Zero-point energy of FBeBr with the exact kinetic energy

In FBeBr, let ρ₁ and ρ₂ be the vectors from the central Be to F and Br, in units of 1.374 and 1.964 Å, and θ the angle between them. Put uᵢ = 1/|ρᵢ|, zᵢ = 1 − uᵢ and d = cos θ + 1. With the commonest isotopes and the centre of mass removed, in cm⁻¹,

H = −0.47∇₁² − 0.05538∇₂² − (0.9954∇₁ + 0.6964∇₂)² + V₁ + V₂ + (0.47u₁² + 0.05538u₂²)(20800d + 20400d²) + W,
V₁ = 266000z₁² − 151000z₁³ + 500000z₁⁶,
V₂ = 243000z₂² − 266000z₂³ + 6000000z₂⁶,
W = 19000z₁z₂.

The potential was fitted to B3LYP/def2-TZVPP gradients near equilibrium, except for the sixth powers, which were added to keep each Vᵢ above most of its quadratic term. The rounded numbers define H. Bound the lowest of its levels E₀ ≤ E₁ ≤ … with zero angular momentum. All claims are about this model, not about experiment.

Bounds, including any figure marked "at least", are rounded outwards (lower ones down, upper ones up), and the coefficients of inequalities in the safe direction. Gaps and percentages come from the printed bounds.

Three steps lead to a solvable operator below H. The term with the sum of gradients is the central Be atom's kinetic energy, which is nonnegative and is dropped. By Sturm's theorem V₁ ≥ 218000z₁² and V₂ ≥ 198000z₂². And completing squares, 19000z₁z₂ ≥ −5700z₁² − 15900z₂².

At zero angular momentum ψ depends only on the lengths ρᵢ and on c = cos θ, and on ρ₁ρ₂ψ each −∇ᵢ² acts as −∂²/∂ρᵢ² + uᵢ²L², with L² = −∂_c(1 − c²)∂_c. What is left therefore separates, since both bonds see the same angular operator L² + 20800d + 20400d². Its lowest levels λ are at least 204.42 and 617.08, as found in Legendre polynomials with the potential among high degrees replaced by its minimum.

Each bond is then a Kratzer problem k(−∂²/∂ρ² + λu²) + Dz², with levels D(1 − g/n²) for g = D/k and n = v + ½ + √(g + λ + ¼), v = 0, 1, …. For Be–F, k = 0.47 and D = 218000 − 5700 = 212300, so g ≈ 451702 and the lowest has n − √g ≈ 0.652247 and an energy of at least 411.46. For Be–Br, k = 0.05538 and D = 198000 − 15900 = 182100, so g ≈ 3288190 and the lowest has n − √g ≈ 0.556434 and an energy of at least 111.7. Adding the two bonds' energies at the same λ, for quanta (v₁, v₂, angular), gives E₀ ≥ 523.16 from (0, 0, 0), E₁ ≥ 723.66 from (0, 1, 0), E₂ ≥ 739.16 from (0, 0, 1) and E₃ ≥ 923.82 from (0, 2, 0) (300 ms).

That bound on E₀ is 637 under the best upper bound below, or 55% of E₀. In the best trial state below (uncertified), the central atom's kinetic energy accounts for 395 of it, the lowered stretching curves for 81 and the cross terms for 9; the other 152 is gained by relaxing the state.

Temple's inequality needs a bound on E₁ above E₀ ≈ 1159.7, and 723.66 is below it. Call the separable operator H₀. The levels of H₀ + t(H − H₀) rise with t, so a lower bound at one t holds at all larger t, and for H. If at some t a level's Ritz value is under the known bound on the next, Lehmann's method bounds that level and all lower ones from below. Starting from the separable state (0, 6, 0), with 520 functions (26 s):

t | known | Ritz value of the level beneath, at this t | new bounds
0.02 | E₂₇ ≥ 1721.18 | 1703.8 | E₂₆ ≥ 1703.1, E₁₈ ≥ 1622
0.06 | E₁₈ ≥ 1622 | 1601.9 | E₁₇ ≥ 1601.8, E₁₁ ≥ 1501
0.1 | E₁₁ ≥ 1501 | 1446.7 | E₁₀ ≥ 1446.6, E₇ ≥ 1404.8
0.14 | E₇ ≥ 1404.8 | 1389.2 | E₆ ≥ 1389.1
0.22 | E₆ ≥ 1389.1 | 1375.2 | E₅ ≥ 1375.1, E₃ ≥ 1320.3
0.48 | E₃ ≥ 1320.3 | 1304.0 | E₂ ≥ 1303.9
0.54 | E₂ ≥ 1303.9 | 1279.2 | E₁ ≥ 1279

Now take ρ₁^427.8 exp(−427ρ₁) ρ₂^671.9 exp(−671ρ₂) (1 − cos θ)^80 times a polynomial in ρ₁, ρ₂ and cos θ. All integrals are rational multiples of its norm (3.0 s). The Ritz energy ε is an upper bound, and with E₁ ≥ 1279 and the variance σ², Temple's lower bound is ε − σ²/(1279 − ε), provided that the denominator is positive.

degree | functions | ε | σ² | Temple's bound | gap/E₀
0 | 1 | 1255.7 | 148300 | below 0 | –
2 | 10 | 1173 | 29120 | 898 | 24%
4 | 35 | 1162 | 5995 | 1110 | 4.5%
6 | 84 | 1160 | 1200 | 1149 | 0.95%
8 | 165 | 1159.8 | 236.4 | 1157.7 | 0.18%
10 | 286 | 1159.67 | 46.67 | 1159.27 | 0.034%

So 1159.27 ≤ E₀ ≤ 1159.67 for FBeBr. The harmonic frequencies of this H are 1361.947, 414.673, 272.099 and 272.099, and half their sum, 1160.409, is too high by at least 0.73. The best state has ⟨z₁⟩ = 0.00387, ⟨z₂⟩ = 0.00239 and ⟨d⟩ = 0.012, uncertified.

Gaps and ratios use the printed bounds unless stated. Intermediate decimals and uncertified values are each rounded from full precision, but the half sum and the gain from relaxing use the printed ones. The final lower bound is the row of degree 10.